Confining the equilibrium size of ¹Ag in two electrons on four charges 1/3 (75° rhombus)

Two electrons move in the continuum around fixed point charges: X(1), X(2), X(3) and X(4) go round a rhombus of side R, whose angle at X(1) is 75°. In atomic units Ĥ = h₁ + h₂ + 1/r₁₂ + C/R, with h = −∇²/2 − (1/3)/r_X(1) − (1/3)/r_X(2) − (1/3)/r_X(3) − (1/3)/r_X(4). Here C/R is the centres' exact repulsion, so C is 4·(1/9)/1 + (1/9)/1.218 + (1/9)/1.587 ≈ 0.606. The point group is D2h, with X(1) at (0.79, 0, 0)R, X(2) at (0, 0.61, 0)R, X(3) at (−0.79, 0, 0)R and X(4) at (0, −0.61, 0)R. E(R) is the lowest level in ¹Ag (totally symmetric). Where is its minimum, with the shape held fixed?

Bounds are rounded outwards (lower ones down, upper ones up), C is rounded down in the bound for small R, and each chord's constant term comes from its rounded slope. Gaps and percentages come from the printed numbers, and the gaps are rounded up.

At each size, h is replaced by certified lower bounds on its levels, and 1/r₁₂ by the smaller (Q r₁₂ Q)⁻¹ on a set Q of orbital pairs. That is Bazley's lower bound on E, and it also gives a ρ below the next level. A normalized ψ of K correlated Gaussians gives the upper bound λ, with residual r = (Ĥ − λ)ψ. For a shift c that makes Ĥ + c positive, (Ĥ − E)(Ĥ − ρ)/(Ĥ + c) ≥ 0. This weighted form of Temple's inequality puts E within the gap μ(ρ + c)/(ρ − λ) of λ, for a certified μ ≥ ⟨r|(Ĥ + c)⁻¹|r⟩, rounded up far enough to cover the rounding of λ. An uncertified scan with a small basis locates the well and guides the choice of sizes. At R = 2.04, where ρ = −0.220 and c = 1.084:

K | λ | weighted gap
8 | −0.2963 | 0.00257·0.864/0.0763 ≤ 0.0292
16 | −0.29720 | 0.000390·0.864/0.07720 ≤ 0.00437
32 | −0.297336 | 6.20×10⁻⁵·0.864/0.077336 ≤ 0.000693
64 | −0.2973558 | 6.90×10⁻⁶·0.864/0.0773558 ≤ 0.0000771
128 | −0.29735798 | 8.23×10⁻⁷·0.864/0.07735798 ≤ 0.00000920
256 | −0.29735822 | 9.92×10⁻⁸·0.864/0.07735822 ≤ 0.00000111

The well's lowest upper bound is U = −0.29735822, at R = 2.04. Other sizes, each with its own c, can do with fewer Gaussians where they lie well above that:

R | Bazley | ρ | K | λ | weighted gap | best lower bound L | seconds
1 | −0.2051 | −0.086 | 8 | −0.1950 | 0.00340·1.499/0.1090 ≤ 0.0468 | −0.2051 | 18
1.65 | −0.2980 | −0.203 | 32 | −0.290553 | 5.05×10⁻⁵·1.14/0.087553 ≤ 0.000658 | −0.291211 | 21
1.93 | −0.3037 | −0.217 | 128 | −0.29694473 | 6.88×10⁻⁷·0.89/0.07994473 ≤ 0.00000766 | −0.29695239 | 49
2.01 | −0.3037 | −0.219 | 256 | −0.29733209 | 1.10×10⁻⁷·0.86/0.07833209 ≤ 0.00000121 | −0.29733330 | 160
2.03 | −0.3035 | −0.219 | 256 | −0.297356192 | 8.43×10⁻⁸·0.863/0.078356192 ≤ 0.000000929 | −0.297357121 | 150
2.04 | −0.3035 | −0.220 | 256 | −0.29735822 | 9.92×10⁻⁸·0.864/0.07735822 ≤ 0.00000111 | −0.29735933 | 170
2.046 | −0.3035 | −0.219 | 256 | −0.29735633 | 1.07×10⁻⁷·0.865/0.07835633 ≤ 0.00000119 | −0.29735752 | 150
2.065 | −0.3034 | −0.220 | 256 | −0.297335365 | 8.96×10⁻⁸·0.847/0.077335365 ≤ 0.000000982 | −0.297336347 | 160
2.15 | −0.3027 | −0.222 | 128 | −0.29698470 | 7.32×10⁻⁷·0.837/0.07498470 ≤ 0.00000818 | −0.29699288 | 51
2.5 | −0.2968 | −0.223 | 64 | −0.2923616 | 7.52×10⁻⁶·0.755/0.0693616 ≤ 0.0000819 | −0.2924435 | 28
4.5 | −0.2465 | −0.204 | 8 | −0.2438 | 0.00220·0.502/0.0398 ≤ 0.0278 | −0.2465 | 18
9.5 | −0.1751 | −0.158 | 8 | −0.1736 | 0.00237·0.329/0.0156 ≤ 0.0500 | −0.1751 | 12
20 | −0.1377 | −0.135 | 8 | −0.13712 | 0.000162·0.345/0.00212 ≤ 0.02637 | −0.1377 | 58

Scaling lengths by R turns R²Ĥ into a kinetic energy plus R times a fixed potential, so R²E is concave and lies above its chords. Between sizes a and b, R²(E − U) is therefore at least its own chord less |U|(R − a)(b − R). Give each size with L > U the reach w = R√((L − U)/|U|), rounded down. By Cauchy–Schwarz, E stays above U between two sizes whose reaches add up to more than the step between them:

R | L − U | w | w + next w, against the step
1 | 0.09225822 | 0.557 | 0.794 > 0.65
1.65 | 0.00614722 | 0.237 | 0.3082 > 0.28
1.93 | 0.00040583 | 0.0712 | 0.0896 > 0.08
2.01 | 0.00002492 | 0.0184 | 0.0223 > 0.02
2.03 | 0.000001099 | 0.0039 | —
2.04 | −0.00000111 | no reach | —
2.046 | 0.00000070 | 0.00313 | 0.02083 > 0.019
2.065 | 0.000021873 | 0.0177 | 0.093 > 0.085
2.15 | 0.00036534 | 0.0753 | 0.3963 > 0.35
2.5 | 0.00491472 | 0.321 | 2.181 > 2
4.5 | 0.05085822 | 1.86 | 7.95 > 5
9.5 | 0.12225822 | 6.09 | 20.69 > 10.5
20 | 0.15965822 | 14.6 | —

For small R, uniting the centres and dropping the electrons' repulsion (1s², charge 4/3) gives E ≥ −16/9 + 0.6057/R, which is at least −0.27 up to R = 0.4. Its reach there is 0.121, and 0.678 > 0.6 joins it to R = 1. For large R, the lowest level of h is above −0.1040 at R = 20 and never falls on stretching (Lieb and Simon), so from there on E ≥ −0.2080 > U. Over all R, then, E is lowest between R = 2.03 and 2.046 (±0.39%). The chords there, rounded down to R²E ≥ 1.23328148 − 1.21116278R and 1.23855414 − 1.21374742R, keep E above −0.2973602 and −0.2973594, so that minimum is in [−0.2973602, −0.29735822]. The minimum is between 0.18624710 and 0.1862491 below separated centres with one 1s electron on a charge 1/3 and one 1s electron on another charge 1/3 (−1/18 − 1/18 = −1/9), a depth known to ±0.00054%. Other ways of breaking up, or of changing shape, may lie lower. Bazley's bounds alone first exceed U at R = 1 and 2.5, going outwards.